Bounds on the magnetization of the ionic Hubbard model on a branched chain with four sites per cell at n = 1

Spin-½ electrons move on an infinite one-dimensional lattice with sites A, B, C and D in each cell. Each cell's bonds, with the far end's cell offset in brackets, are of two types:
  α: A–B, B–C
  β: B–D, B–D(1)
Coordination numbers are 1 for A and C, 4 for B, and 2 for D.

  H = −Σ_bonds t T_ij + Σ_sites [(U/2) q_i² + ε q_i],

with T_ij = Σ_σ (c†_iσ c_jσ + h.c.) and q_i = n_i − 1. Here t = 1 and U = 8; ε = −1 on A, C and D; ε = 1 on B. There is n = 1 electron per site. Let m be twice the total Sᶻ per site, and e(m) the lowest energy per site at that m. How large can m be in a ground state, with and without a field term −b m?

Bounds are rounded outwards (lower ones down, upper ones up), and the lines' intercepts down. Percentages come from the printed numbers, and the percentage of saturation is rounded up.

Lower bounds come from Anderson's argument. In a symmetry-averaged state equivalent terms have equal means, so one cell of H − μ Σ q_i − 2bSᶻ has the same mean as any cluster operator h with the same total coefficient for each type of term. That mean is at least the lowest level of h over all particle numbers. The equivalent sites are A ~ C. The coefficients are optimized on the sites A0 B0 B1 D1, and then on A0 B0 C0 D0 A1 B1 C1 D1, there with T_ij and S_i·S_j allowed on further pairs (S_i the spin at i), in 18 s a point. Sites are named by position, so B1 is site B of cell 1. Upper bounds are from matrix-product states of bond dimension up to 56. The gap between the two is given relative to the energy 0.3034 that the lowest trial state gains over uncorrelated sites, filled at random so as to minimize just the on-site terms. These have energy 0.

At m = 1/4, with sites numbered from 1 as listed, the coefficients on four sites, at μ = −1.01 and b = 0.09, round to
  h = −2 T_12 − 1.46 T_24 − 0.54 T_34 + 8 q_1² + 4.04 q_2² − 0.04 q_3² + 4 q_4² + 0.02 q_1 + 2.03 q_2 − 0.02 q_3 + 0.01 q_4 − 0.36 Sᶻ_1 + 0.01 Sᶻ_2 − 0.19 Sᶻ_3 − 0.18 Sᶻ_4.
With 0, 1, 2, … electrons the lowest levels are about 13.96, 5.17, 0.37, −1.951, −1.957, −1.965, 1.91, 8.53, 18.04. The proved minimum gives e ≥ [−1.9648 + 0.09]/4 = −0.4687. A separate certificate, not shown, has less rounded coefficients, and its own minimum over all particle numbers gives −0.4658.

At m = 5/6, the coefficients on four sites, at μ = −1.256 and b = 0.85, round to
  h = −2 T_12 − 1.219 T_24 − 0.781 T_34 + 8 q_1² + 3.388 q_2² + 0.612 q_3² + 4 q_4² + 0.512 q_1 + 1.613 q_2 + 0.643 q_3 + 0.256 q_4 − 3.4 Sᶻ_1 − 1.321 Sᶻ_2 − 0.379 Sᶻ_3 − 1.7 Sᶻ_4.
The levels are about 12.98, 3.22, −1.90, −3.400, −3.401, −2.13, 1.82, 8.02, 19.02. The proved minimum gives e ≥ [−3.4006 + 0.85 × 10/3]/4 ≥ −0.1419.

The table's other lower bounds, including all those on 8 sites, come from separate certificates that are not shown. Unless stated otherwise, what follows uses the better lower bound in each row. Full polarization is m = 1. Each certificate holds at every m, as a line of slope b below e(m).
m | lower bound, 4 sites | lower bound, 8 sites | upper bound | gap | the better bound's line
0 | −0.4755 | −0.3124 | −0.3033 | 3.0% | −0.3124
1/4 | −0.4658 | −0.3124 | −0.3033 | 3.0% | −0.3124
1/2 | −0.3834 | −0.3123 | −0.3034 | 2.9% | −0.3933 + 0.162m
2/3 | −0.2812 | −0.2249 | −0.2144 | 3.5% | −0.5963 + 0.557m
3/4 | −0.2127 | −0.1769 | −0.1653 | 3.8% | −0.7072 + 0.707m
5/6 | −0.1419 | −0.1180 | −0.1123 | 1.9% | −0.7072 + 0.707m
The fully polarized state is a single product state, with e(1) = 0 exactly.

Without a field, no line may lie above a trial energy at the ground state's m. Here the state with m = 1/2 reaches −0.3034, so m ≤ (−0.3034 + 0.5963)/0.557 ≤ 0.53. That is 53% of saturation at most. By convexity and spin reversal e(0) is the minimum, so full polarization costs at least 0.0000 + 0.3034 = 0.3034 and at most 0.0000 + 0.3124 = 0.3124 per site. To beat the state with m = 5/6, saturation needs b ≥ (0.0000 + 0.1123)/(1/6) ≥ 0.673.

In a field, m minimizes e − bm. A line a + sm and a trial value Φ of e − bm then require a + (s − b)m ≤ Φ.
  At b = 0.1 the state with m = 1/2 reaches −0.3534, so m ≥ (−0.3534 + 0.3124)/(0 − 0.1) ≥ 0.41 and m ≤ (−0.3534 + 0.5963)/(0.557 − 0.1) ≤ 0.54.
  At b = 0.3 the state with m = 1/2 reaches −0.4534, so m ≥ (−0.4534 + 0.3124)/(0 − 0.3) ≥ 0.47 and m ≤ (−0.4534 + 0.5963)/(0.557 − 0.3) ≤ 0.56.
  At b = 0.4 the state with m = 1/2 reaches −0.5034, so m ≥ (−0.5034 + 0.3124)/(0 − 0.4) ≥ 0.47 and m ≤ (−0.5034 + 0.5963)/(0.557 − 0.4) ≤ 0.60.
  At b = 0.6 the state with m = 3/4 reaches −0.6153, so m ≥ (−0.6153 + 0.3933)/(0.162 − 0.6) ≥ 0.50 and m ≤ (−0.6153 + 0.7072)/(0.707 − 0.6) ≤ 0.86.

Convexity also brackets the field that holds a given m between chords (lower limits under 0.01 are left out):
  m = 1/4: b ≤ (−0.3034 + 0.3124)/0.25 ≤ 0.04
  m = 1/2: b ≤ (−0.2144 + 0.3123)/(1/6) ≤ 0.59
  m = 2/3: b ≥ (−0.2249 + 0.3034)/(1/6) ≥ 0.47 and b ≤ (0.0000 + 0.2249)/(1/3) ≤ 0.68
  m = 3/4: b ≥ (−0.1769 + 0.3034)/0.25 ≥ 0.50 and b ≤ (0.0000 + 0.1769)/0.25 ≤ 0.71
  m = 5/6: b ≥ (−0.1180 + 0.2144)/(1/6) ≥ 0.57 and b ≤ (0.0000 + 0.1180)/(1/6) ≤ 0.71